Moment hierarchy for the spin-1/2 Heisenberg model on the stacked dice lattice, J = (0.3, 0.4, 1)

Spins 1/2 sit on the infinite stacked dice lattice (identical layers directly above each other). Its 3D cell has three sites (A, B1, B2), and B1(1,0,0) is B1 shifted by (1,0,0) cells. Each cell's nine bonds form three symmetry classes:
class 1, J₁ = 0.3: A–B1, A–B1(1,0,0), A–B1(0,1,0), A–B2, A–B2(−1,0,0), A–B2(0,−1,0) (in a layer, making sheets)
class 2, J₂ = 0.4: B1–B1(0,0,1), B2–B2(0,0,1) (between layers, making chains)
class 3, J₃ = 1: A–A(0,0,1) (between layers, making chains)
H = Σ J Sᵢ·Sⱼ counts each bond once, with ħ = 1. Bound the ground-state energy per site, e.

Bounds and proved ranges are rounded outwards (lower ends down, upper ends up), and a tiny safety margin can shift even round values. Gaps and percentages come from the printed numbers.

Let c₁, c₂, c₃ be the means of ⟨S·S⟩ over each class. Then e = 0.6 c₁ + (4/15)c₂ + (1/3)c₃. Squares give a first bound. Their four-spin terms cancel by S×S = iS, and an unbonded pair is given its extreme S·S.
Let S be A's spin, and L₁ the sum over B1, B1(1,0,0), B1(0,1,0), B2, B2(−1,0,0), B2(0,−1,0) and L₃ the sum over A(0,0,1), A(0,0,−1). For U = −2.8 S − 0.18 L₁ − 0.5 L₃ + iS×(0.36 L₁ + L₃) and V = 1.4 + S·(0.36 L₁ + L₃),
  0 ≤ U†·U + V² = 7.84 + 3.7728 S·L₁ + 9.2 S·L₃ + 0.1296 L₁² + 0.72 L₁·L₃ + L₃².
On average S·L₁ = 6c₁, S·L₃ = 2c₃, L₁² ≤ 12, L₁·L₃ ≤ 3 and L₃² ≤ 2, so 22.6368 c₁ + 18.4 c₃ ≥ −13.5552.
Let S be B1's spin, and L₁ the sum over A, A(−1,0,0), A(0,−1,0) and L₂ the sum over B1(0,0,1), B1(0,0,−1). For U = −2.44 S − 0.21 L₁ − 0.5 L₂ + iS×(0.41 L₁ + L₂) and V = 1.22 + S·(0.41 L₁ + L₂),
  0 ≤ U†·U + V² = 5.9536 + 3.6857 S·L₁ + 7.76 S·L₂ + 0.170175 L₁² + 0.825 L₁·L₂ + L₂².
On average S·L₁ = 3c₁, S·L₂ = 2c₂, L₁² ≤ 3.75, L₁·L₂ ≤ 1.5 and L₂² ≤ 2, so 11.0571 c₁ + 15.52 c₂ ≥ −1572681/160000.
Multiplying by 0.01811 and 0.01718 and adding gives e ≥ −0.41436 + R, with the remainder R = 0.00009 c₁ + 0.00004 c₂ + 0.00011 c₃ (rounded away from zero). Since c₁ ≥ −3/4, c₂ ≥ −3/4 and c₃ ≥ −3/4, R ≥ −0.00018. So e ≥ −0.4146.

Any state bounds e from above. These repeat a unit along the given cell vectors, perhaps with commuting or disjoint gates on top, so that interval arithmetic can evaluate them on the infinite lattice.
optimized unit | repeated by | e ≤
six unentangled spins | (1,0,0) (0,1,0) (0,0,2) | −0.3 + 10⁻⁶
six spins with 18 commuting gates exp(−iθSᶻSᶻ), one a bond, in local axes | (1,0,0) (0,1,0) (0,0,2) | −0.3610
one 12-site cluster | (1,0,0) (0,1,0) (0,0,4) | −0.3428
one 12-site cluster joined by three 4-site gates | (1,0,0) (0,1,2) (0,1,−2) | −0.3546

The matrix ⟨P†Q⟩ over any list of operators is positive semidefinite in every state. A ground state averaged over symmetries keeps its energy, so entries can be equated under translations and 24 point operations, and many vanish or coincide by spin symmetries and time reversal. Optimizing over the remaining entries, or moments, is a semidefinite program, whose dual certificate is verified in interval arithmetic. Lists are centred on A and B1, with 1 included, and reach is the sum of an operator's sites' distances from the centre, in bonds. For example, with A, B1, A(0,0,1) as sites 0 to 2, the matrix's real part, summed over components, includes
P \ Q | S₀ | S₁ | S₂ | iS₀×S₁ | iS₀×S₂
S₀ | 3/4 | c₁ | c₃ | −c₁ | −c₃
S₁ | c₁ | 3/4 | ⟨S₁·S₂⟩ | c₁ | 0
S₂ | c₃ | ⟨S₁·S₂⟩ | 3/4 | 0 | c₃
iS₀×S₁ | −c₁ | c₁ | 0 | 3/8 − (1/2)c₁ | (1/2)⟨S₁·S₂⟩
iS₀×S₂ | −c₃ | 0 | c₃ | (1/2)⟨S₁·S₂⟩ | 3/8 − (1/2)c₃

rung | operators added (how many at each centre) | moments | e ≥ | relative gap to −0.3610 | uncertified c₁, c₂, c₃ | seconds
1 | Sᵢ to reach 1 (9+6) | 10 | −0.9001 | 149% | −0.750, −0.750, −0.750 | <0.1
2 | Sᵢ to reach 3 (73+67) | 78 | −0.9001 | 149% | −0.750, −0.750, −0.750 | <0.1
3 | Sᵢ·Sⱼ on bonds to reach 5 (132+123) | 306 | −0.5679 | 57% | −0.456, −0.511, −0.474 | 0.5
4 | Sᵢ×Sⱼ on bonds to reach 3 (46+34) | 430 | −0.3902 | 8.1% | −0.267, −0.383, −0.383 | 0.7
5 | rank-2 SᵢSⱼ on bonds to reach 3 (46+34) | 430 | −0.3902 | 8.1% | −0.267, −0.383, −0.383 | 0.8
6 | products of spins two steps apart to reach 2 (144+90) | 1142 | −0.3802 | 5.3% | −0.250, −0.392, −0.376 | 2
7 | three-spin products to reach 2 (112+40) | 1280 | −0.3798 | 5.2% | −0.251, −0.392, −0.373 | 4
8 | Sᵢ to reach 4 (147+141); Sᵢ·Sⱼ on bonds to reach 7 (308+284); Sᵢ×Sⱼ on bonds to reach 5 (132+123); rank-2 SᵢSⱼ on bonds to reach 5 (132+123) | 3403 | −0.3772 | 4.5% | −0.250, −0.386, −0.372 | 27
Rank 2 is the symmetric traceless part of the tensor product, and pairs two steps apart get all three products. Three-spin products live on connected triples, as Sᵢ(Sⱼ·Sₖ) and Sᵢ·(Sⱼ×Sₖ). The levels of a two-arm star require 2c₂ ≥ −1, but rungs 1, 2 and 3 have −1.500, −1.500 and −1.022. Rung 4 has −0.766.

Starting from rung 7's −0.3798, each group of operators is either dropped or extended by one shell, and the extensions' gains were used to choose rung 8:
operators | e ≥ if dropped | next reach (how many) | moments | e ≥ if extended
Sᵢ | −0.3875 | 4 (147+141) | 1909 | −0.3786
Sᵢ·Sⱼ on bonds | −0.3800 | 7 (308+284) | 1980 | −0.3798
Sᵢ×Sⱼ on bonds | −0.3844 | 5 (132+123) | 2074 | −0.3784
rank-2 SᵢSⱼ on bonds | −0.3798 | 5 (132+123) | 2074 | −0.3798
products of spins two steps apart | −0.3858 | not run | – | –
three-spin products | −0.3802 | 3 (264+156) | 1639 | −0.3793
Dropping Sᵢ costs most, 0.0077 or 41% of that rung's gap. Of the extensions that were run, that of Sᵢ×Sⱼ on bonds gains most, 0.0014 or 7.4% of that rung's gap. Adding Sᵢ·Sⱼ on bonds gained 0.3322 at first, but only 0.0002 of that is lost by dropping them now.

Rung 8 raises the −0.4146 worked out above to −0.3772, with a separate certificate that isn't printed. So −0.3772 ≤ e ≤ −0.3610, which is 0.0610 to 0.0772 below the unentangled state's −0.3. Quantum Monte Carlo on 1080 sites at temperature 1/40 gives an uncertified −0.3683 ± 0.0001, 55% of the way from the lower bound to the upper. Minimizing and maximizing a mean under rung 7 and e ≤ −0.3610 bounds it too.
symmetry-averaged mean | rung 8, uncertified | best trial state | proved range
c₁ | −0.250 | −0.249 | −0.307 to −0.159
c₂ | −0.386 | −0.353 | −0.451 to −0.277
c₃ | −0.372 | −0.352 | −0.442 to −0.259
S·S on A–B1(0,0,1) (2 steps) | 0.206 | not run | 0.131 to 0.244
S·S on A–A(1,0,0) (2 steps) | 0.185 | not run | 0.036 to 0.248
S·S on A–B1(1,1,0) (3 steps) | −0.192 | not run | −0.305 to 0.022
S·S on A–A(1,0,1) (3 steps) | −0.186 | not run | not run
S·S on A–B1(1,1,1) (4 steps) | 0.193 | not run | not run

At other values of the spin S, rung 7 and a state with commuting gates, its repeating unit and angles chosen afresh for each row, give these bounds, beside the rung's uncertified means, all divided by S²:
S | e/S² ≥ | e/S² ≤ | relative gap | c₁ | c₂ | c₃ | S·S on A–B1(0,0,1)
1 | −1.3483 | −1.3145 | 2.6% | −1.02 | −1.24 | −1.22 | 0.92
3/2 | −1.2965 | −1.2748 | 1.7% | −1.02 | −1.15 | −1.14 | 0.95
2 | −1.2715 | −1.2555 | 1.3% | −1.01 | −1.11 | −1.10 | 0.96
5/2 | −1.2568 | −1.2442 | 1.0% | −1.01 | −1.09 | −1.08 | 0.97
3 | −1.2472 | −1.2367 | 0.85% | −1.01 | −1.07 | −1.07 | 0.98